Conditions for an energy difference from 2-RDM bounds: 6 electrons in 6 orbitals of Co(CN)₅²⁻ with its C10–N11 bond stretched to 1.75 Å

Co(CN)₅²⁻, square pyramidal at the metal, with its C10–N11 bond stretched from 1.17 to 1.75 Å. We keep 6 electrons in 6 localized RHF/6-31G orbitals, and freeze the other 88. Filled in the mean field: 1 = σ(C10–N11), 2 = pz(N11), 3 = π(C10–N11). Empty: 4 = π*(C10–N11), 5 = pz(C10), 6 = σ*(C10–N11).

H = Σ h_pq E_pq + ½ Σ (pq|rs)(E_pq E_rs − δ_qr E_ps), where E_pq = a_p†a_q + b_p†b_q, and a and b annihilate up and down electrons. Our bounds are for this finite model, defined by these rounded integrals, with h_pq = h_qp, (pq|rs) = (qp|rs) = (rs|pq) and all others zero. Repulsion integrals under 4 were replaced by their mean field. All energies are in millihartree.
h11 = −2667, h22 = −2338, h33 = −1969, h44 = −2255, h55 = −1901, h66 = −2203, h13 = −28, h14 = −9, h16 = 184, h25 = 93, h34 = 227, h36 = −2, h46 = 9
(11|11) = 583, (11|22) = 473, (11|33) = 418, (11|44) = 479, (11|55) = 442, (11|66) = 577, (22|22) = 608, (22|33) = 336, (22|44) = 526, (22|55) = 323, (22|66) = 496, (33|33) = 416, (33|44) = 389, (33|55) = 431, (33|66) = 428, (44|44) = 570, (44|55) = 364, (44|66) = 512, (55|55) = 570, (55|66) = 463, (66|66) = 609
(12|12) = 31, (13|13) = 30, (14|14) = 20, (15|15) = 21, (16|16) = 176, (23|23) = 9, (24|24) = 25, (25|25) = 51, (26|26) = 23, (34|34) = 122, (35|35) = 19, (36|36) = 20, (45|45) = 11, (46|46) = 29, (56|56) = 29
(11|13) = 6, (11|16) = −20, (11|25) = −14, (11|34) = −24, (22|13) = 11, (22|16) = −136, (22|25) = −98, (22|34) = −122, (22|36) = −4, (22|46) = −11, (33|16) = 50, (33|25) = 21, (33|34) = 48, (33|46) = 4, (44|13) = 8, (44|16) = −98, (44|25) = −63, (44|34) = −102, (44|46) = −10, (55|13) = −5, (55|14) = 4, (55|16) = 108, (55|25) = 61, (55|34) = 89, (55|46) = 7, (66|13) = 6, (66|14) = 4, (66|16) = −29, (66|25) = −23, (66|34) = −27
(12|15) = 7, (12|26) = −19, (12|56) = 18, (13|14) = −5, (13|16) = −9, (13|25) = −5, (13|34) = −9, (13|36) = 11, (13|46) = 23, (14|36) = 15, (14|46) = −14, (15|26) = 10, (15|56) = 21, (16|25) = 76, (16|34) = 116, (16|36) = 4, (16|46) = 11, (23|24) = −12, (23|35) = 4, (23|45) = 7, (24|35) = 6, (24|45) = −6, (25|34) = 64, (25|46) = 6, (34|46) = 9, (35|45) = 10

Let Δ be the energy of the lowest doublet with 5 electrons less that of the lowest singlet with 6, which is an ionization energy within these orbitals. The difference of two lower bounds only estimates Δ. A rigorous window takes each lower bound against the other state's upper bound, so its width is the sum of the two gaps. Which conditions narrow it? The variational 2-RDM (two-electron reduced density matrix) lower bound, or bootstrap, is a semidefinite program. Its unknowns are the one- and two-body moments (expectation values), and it minimizes ⟨H⟩ under conditions that the true state meets. The moments that it finds, the minimizer, need not be those of any state. They can be taken real, and averaged over spin rotations and the changes of orbitals' signs that leave H unchanged. For an open shell, averaging over rotations makes the program smaller but the bound weaker. We start with the sum rules ⟨N⟩ = 6, ⟨E_pq N⟩ = 6⟨E_pq⟩ and ⟨S²⟩ = 0 for the singlet, or ⟨N⟩ = 5, ⟨E_pq N⟩ = 5⟨E_pq⟩ and ⟨S²⟩ = ¾ for the doublet, and with ⟨O†O⟩ ≥ 0 for every O that removes two electrons (the P condition), adds two (Q) or moves one (G). At each step we try further conditions, going on to larger ones, up to a limit, if none gains much. We shortlist them by their results, and from that list keep for both states the cheapest that narrows the window at least three quarters as much as the best. Where a cost differs between the states we give the larger.

For orbital 1, say, n1 = E11, m1 = 2 − n1, q1 = n1 − 1, S1 is its spin, and z1, s1 and d1 project on zero, single and double occupation. Numbers are computed in floating point unless they are called proved. Proved bounds are rounded outwards. Unproved energies and gains can be off by 1 in their last digit, as we round them so that they add up. Working uses the printed numbers, an expectation value given without working uses the unrounded moments, and a 0 may be a small number rounded.

The upper bounds come from trial states. Their main configurations are given as the number of electrons in each orbital, with their weights rounded down.
With 6 electrons, the lowest singlet eigenvector is at −7760.994, with 222000 45.0%, 212010 17.7%, 211110 17.6%, 221100 9.8%, 220200 2.1%, 112011 1.7%.
With 5 electrons, the lowest doublet eigenvector is at −7646.781, with 212000 57.4%, 211100 30.2%, 210200 4.6%, 111101 1.9%, 201110 1.3%, 012002 0.98%.
They put Δ at 114.213.

Step 1. P, Q and G leave gaps of 15.609 and 20.598. So the difference of the two lower bounds has an error of −4.989, and the window on Δ has width 36.207.

We look at the singlet. We show a few of the moments, rounded, in units of 10⁻³. We mostly pick ones that differ a lot from the trial state's, or that a test below depends on.
moment | meaning | trial state | minimizer
m3 | holes in π(C10–N11) | 374 | 399
n4 | electrons in π*(C10–N11) | 375 | 400
m1n6 | holes in σ(C10–N11) times electrons in σ*(C10–N11) | 107 | 133
S3·S4 | spin correlation of π(C10–N11) and π*(C10–N11) | −192 | −203
E43 | an electron from π(C10–N11) to π*(C10–N11) | −452 | −442
E61² | a pair from σ(C10–N11) to σ*(C10–N11) | −237 | −286
E12E65 | electrons from pz(N11) to σ(C10–N11) and from pz(C10) to σ*(C10–N11) | −10 | −22
Against the trial state, the minimizer changes the terms of H that move no electrons by +15.03. Among the others, it saves most on moving an electron from π(C10–N11) to π*(C10–N11) (−17.68), then a pair from σ(C10–N11) to σ*(C10–N11) (−8.66), then two electrons from σ(C10–N11) and pz(N11) to pz(C10) and σ*(C10–N11) (−5.70).

To find the numbered tests, we scan thousands of simple inequalities at the minimizer, and pick a few that it breaks, favouring short ones with a large estimated gain.

Erdahl's T2 condition is ⟨O†O + OO†⟩ ≥ 0 for any sum O of products of a creator followed by two annihilators. The three-body terms cancel. T2′ extends T2 by letting each of its two squares add its own single annihilators, on any of the same orbitals, to O.
(1) This tests the amplitude for moving two electrons from pz(N11) and pz(C10) to σ(C10–N11) and σ*(C10–N11) with the T2′ operators u = n6a2, v = m1a2 and w = E56a1, writing (u,v) for ⟨u†v + vu†⟩.
(u,u) = ⟨n6 + 2 d6⟩ = 87 + 2(24) = 135
(v,v) = ⟨m1 + 2 z1⟩ = 86 + 2(23) = 132
(w,w) = ⟨n6 + ½ m1n5 − ½ m1n6 − ½ n5n6 − 2 S5·S6⟩ = 87 + ½(50) − ½(133) − ½(54) − 2(−13) = 44.5
(u,v) = ⟨m1n6⟩ = 133
(u,w) = ⟨−½ E12E65⟩ = −½(−22) = 11
(v,w) = ⟨½ E12E65⟩ = ½(−22) = −11
For O = 3u − 3v − w, (O,O) = 9(135) + 9(132) + 44.5 − 18(133) − 6(11) + 6(−11) = −78.5, which is impossible. The trial state gives 44. Mixing in 78.5/122.5 ≈ 64% of the trial state would repair it, so alone it can close at most that much of the gap.

We look at the doublet.
moment | meaning | trial state | minimizer
q3 | excess electrons in π(C10–N11) | 533 | 304
z1 | σ(C10–N11) empty | 20 | 32
S1·S3 | spin correlation of σ(C10–N11) and π(C10–N11) | −14 | −36
S2·S5 | spin correlation of pz(N11) and pz(C10) | 0 | −71
E52 | an electron from pz(N11) to pz(C10) | 47 | 177
Against the trial state, the minimizer changes the terms of H that move no electrons by +17.11. Among the others, it saves most on moving an electron from pz(N11) to pz(C10) (−18.18), then two electrons from pz(N11) and π(C10–N11) to π*(C10–N11) and pz(C10) (−16.14), then an electron from σ(C10–N11) to σ*(C10–N11) (−11.66).

(2) An odd number of electrons in π(C10–N11) leaves a net spin. With Y = q3 and T = 2 S1 + S3, Y + 2Tz is odd, so its square is at least 1, and averaging over rotations gives 3Y² + 4T² ≥ 3.
⟨Y²⟩ = ⟨1 − s3⟩ = 1000 − 459 = 541
⟨T²⟩ = ⟨3 s1 + ¾ s3 + 4 S1·S3⟩ = 3(23) + ¾(459) + 4(−36) ≈ 269
⟨3Y² + 4T² − 3⟩ = 3(541) + 4(269) − 3000 = −301, which is impossible. The trial state gives 197.

(3) X = −q3 − q4, or 2 less the electrons in π(C10–N11) and π*(C10–N11), takes integer values, so X² ≥ X.
⟨X⟩ = ⟨−q3 − q4⟩ = −304 − (−566) = 262
⟨X²⟩ = ⟨2 − s3 − s4 + 2 q3q4⟩ = 2000 − 459 − 355 + 2(−521) = 144
⟨½X(X − 1)⟩ = ½(144) − ½(262) = −59, which is impossible. The trial state gives 2.2.

Braces limit O to some orbitals. Three sets in braces give the orbitals for each of O's three factors. Doublet or quartet limits O to that spin. We can ask that a few orbitals have a positive reduced density matrix, with only the electron numbers and spins that the other orbitals can complete. Its higher moments are new unknowns, shared with any other condition on those orbitals.
A condition's cost is its number of Lagrange multipliers: one for an equation or inequality, and r(r + 1)/2 for each spin block with r rows, which makes 2034 for P, Q and G. Its gain is the rise in the bound when we add it and solve again.
To search for good orbitals for a type of condition, we estimate the gains of many choices for one state, solve with up to three of the most promising, and list the best for that state. Other candidates may just take the orbitals of a numbered test. In all we solve with 16 conditions, and list 10.
condition | cost | singlet's gain | doublet's gain | error | width
(1) alone | 1 | 0.260 | 0.002 | −5.247 | 35.945
(3) alone | 1 | 0.000 | 1.050 | −3.939 | 35.157
density matrix of {1,3} | 15 | 0.000 | 0.803 | −4.186 | 35.404
density matrix of {3,4} | 15 | 0.003 | 1.050 | −3.942 | 35.154
(2) for every choice of orbitals | 30 | 0.000 | 0.803 | −4.186 | 35.404
T2′ on {2,5} | 81 | 0.001 | 0.000 | −4.990 | 36.206
T2′ on {1,3} | 81 | 0.000 | 0.803 | −4.186 | 35.404
T2 on {1,6}†{1,6}{2,3} | 172 | 0.000 | 2.160 | −2.829 | 34.047
density matrices of {1,2,6} and {1,3,6} | 210 | 0.751 | 3.201 | −2.539 | 32.255
doublet T2 on {1,6}†{2,5}{2,3,4} | 253 | 0.028 | 1.753 | −3.264 | 34.426
We keep the density matrices of {1,2,6} and {1,3,6}, and the gaps become 14.858 and 17.397.

Step 2. The doublet has the larger gap.
moment | meaning | trial state | minimizer
q2 | excess electrons in pz(N11) | −28 | 86
q3 | excess electrons in π(C10–N11) | 533 | 317
S2·S5 | spin correlation of pz(N11) and pz(C10) | 0 | −71
E52q4 | an electron from pz(N11) to pz(C10), times excess electrons in π*(C10–N11) | −40 | −108
E52E43 | electrons from pz(N11) to pz(C10) and from π(C10–N11) to π*(C10–N11) | −183 | −328

T1 is like T2, but for products of three annihilators. The negative eigenvalues of the whole T1 matrix, over spin orbitals, add up to −332 in those units, with most weight on products of the orbitals 225 (14%), 334 (10%), 234 (8%) and 226 (6%). Those of T2 add up to −839, led by 4†24 (7%), 4†34 (6%), 4†25 (4%) and 1†16 (4%).

(4) This tests the amplitude for moving an electron from pz(N11) to pz(C10) with the T2 operators u = E42a5, v = E42a2 and w = E35a2.
(u,u) = ⟨½ − ½ q2 + ½ q4 − ½ q2q4 + ½ q2n5 − ½ q4n5 − 2 S2·S4⟩ = 16
(v,v) = ⟨½ − ½ s2 − ½ q2q4⟩ = 93
(w,w) = ⟨½ − ½ q2 + ½ q3 − ½ q2q3 + ½ q2n5 − ½ q3n5 − 2 S3·S5⟩ = 598
(u,v) = ⟨−½ E52m2 − ½ E52q4 − ½ E42E54⟩ = 54
(u,w) = ⟨−½ E43 − ½ E23E42 − ½ E53E45⟩ = −66
(v,w) = ⟨½ E42E53⟩ = 56
For O = 7u − 4v + w, (O,O) = 49(16) + 16(93) + 598 − 56(54) + 14(−66) − 8(56) = −1526, which is impossible. The trial state gives 3802.

(5) X = q2 + n5, the electrons in pz(N11) and pz(C10) less 1, takes integer values, so X² ≥ X.
⟨X⟩ = ⟨q2 + n5⟩ = 86 + 158 = 244
⟨X²⟩ = ⟨1 + n5 − s2 + 2 d5 + 2 q2n5⟩ = 1000 + 158 − 890 + 2(6) + 2(−62) = 156
⟨½X(X − 1)⟩ = ½(156) − ½(244) = −44, which is impossible. The trial state gives 1.2.

We solve with 40 conditions, and list 11. From a long list like this one we also drop some at random, but never the best of all for that state.
condition | cost | singlet's gain | doublet's gain | error | width
(5) alone | 1 | 0.000 | 0.602 | −1.937 | 31.653
(4) with any coefficients | 6 | 0.000 | 0.312 | −2.227 | 31.943
density matrix of {2,5} | 15 | 0.000 | 0.602 | −1.937 | 31.653
T2 on {3,4}†{2}{2,5} | 24 | 0.072 | 0.353 | −2.258 | 31.830
T2 on {2,5}†{3,4}{3,4} | 39 | 0.472 | 0.397 | −2.614 | 31.386
density matrices of {1,5,6}, {2,3,4} and {2,4,5} | 315 | 0.954 | 2.552 | −0.941 | 28.749
density matrices of {1,5,6}, {2,3,4}, {2,4,5} and {3,4,6} | 420 | 1.034 | 3.043 | −0.530 | 28.178
quartet T2 on {1,2,3,4,5}†{1,4,6}{2,4,6} | 465 | 0.052 | 0.871 | −1.720 | 31.332
density matrix of {2,3,4,5} | 860 | 1.750 | 5.798 | +1.509 | 24.707
all of T1 | 2695 | 3.999 | 5.883 | −0.655 | 22.373
T2′ on {2,3,4,5} | 2928 | 1.273 | 2.873 | −0.939 | 28.109
We keep the density matrix of {2,3,4,5}, and the gaps become 13.108 and 11.599.

Step 3. The singlet has the larger gap.
moment | meaning | trial state | minimizer
n6 | electrons in σ*(C10–N11) | 78 | 89
S1·S4 | spin correlation of σ(C10–N11) and π*(C10–N11) | 0 | 5
S1·S6 | spin correlation of σ(C10–N11) and σ*(C10–N11) | −17 | −24
E43 | an electron from π(C10–N11) to π*(C10–N11) | −452 | −461
E61E43 | electrons from σ(C10–N11) to σ*(C10–N11) and from π(C10–N11) to π*(C10–N11) | −202 | −252

We solve with 13 conditions, and list 7.
condition | cost | singlet's gain | doublet's gain | error | width
density matrix of {1,3,4,6} | 860 | 1.559 | 2.332 | +2.282 | 20.816
T1 on {1,6}{1,2,4,6}{1,3,4,5,6} | 925 | 1.409 | 0.918 | +1.018 | 22.380
density matrices of {1,2,5,6} and {1,3,4,6} | 1720 | 3.367 | 3.968 | +2.110 | 17.372
all of T1 | 2695 | 2.537 | 2.848 | +1.820 | 19.322
doublet T2 on {1,2,3,5,6}†{5,6}{1,2,4,5} | 2850 | 0.623 | 0.058 | +0.944 | 24.026
T2′ on {1,3,4,6} | 2928 | 1.086 | 1.481 | +1.904 | 22.140
T2′ on {1,2,3,5}†{1,2,3,4}{2,3,5,6} | 9128 | 2.901 | 1.072 | −0.320 | 20.734
We keep the density matrices of {1,2,5,6} and {1,3,4,6}, and the gaps become 9.741 and 7.631. The window is narrower, but the two errors cancel less well than before.

Step 4. The singlet has the larger gap. The unit is now 10⁻⁴.
moment | meaning | trial state | minimizer
S1·S4 | spin correlation of σ(C10–N11) and π*(C10–N11) | 3 | 38
S1·S6 | spin correlation of σ(C10–N11) and σ*(C10–N11) | −173 | −218
S3·S6 | spin correlation of π(C10–N11) and σ*(C10–N11) | 2 | 37
E43 | an electron from π(C10–N11) to π*(C10–N11) | −4524 | −4610
E61E43 | electrons from σ(C10–N11) to σ*(C10–N11) and from π(C10–N11) to π*(C10–N11) | −2023 | −2446

We solve with 7 conditions, and list 5.
condition | cost | singlet's gain | doublet's gain | error | width
density matrices of {1,2,3}, {1,2,4}, {1,3,5} and {1,4,5} | 420 | 0.000 | 0.002 | +2.112 | 17.370
doublet T2 on {4,5,6}†{2,3,4,5}{2,3,4,5,6} | 2628 | 0.084 | 0.000 | +2.026 | 17.288
all of T1 | 2695 | 0.266 | 0.139 | +1.983 | 16.967
T2′ on {1,2,4,6} | 2928 | 0.000 | 0.009 | +2.119 | 17.363
T2 on {1,2,3,4,5,6}†{3,4}{1,2,3,4,5,6} | 8745 | 2.805 | 0.451 | −0.244 | 14.116
We keep T2 on {1,2,3,4,5,6}†{3,4}{1,2,3,4,5,6}, and the gaps become 6.936 and 7.180.

In one more step we find no promising test that differs much from the earlier ones. We solve with 10 conditions, but the one that we would keep narrows the window by only 11%. We stop without it.

For comparison, P, Q and G would leave 10.859 and 11.518 with all of T1 at a cost of 2695, or 4.031 and 3.099 with all of T2′ at a cost of 30201.

For the member of the multiplet with Sz = S, which S₊ annihilates, instead of the average over rotations, P, Q and G alone would cost 5772 and leave an energy gap of 11.302 for the doublet.

For the conditions that we kept, the Lagrange multipliers write H as a constant plus terms with nonnegative expectation values (a sum-of-squares certificate, too long to print). Rounding them and the trial states, checking in exact arithmetic and rounding the result outwards proves −7767.931 ≤ E(singlet) ≤ −7760.994 and −7653.961 ≤ E(doublet) ≤ −7646.780.
So 107.033 ≤ Δ ≤ 121.151.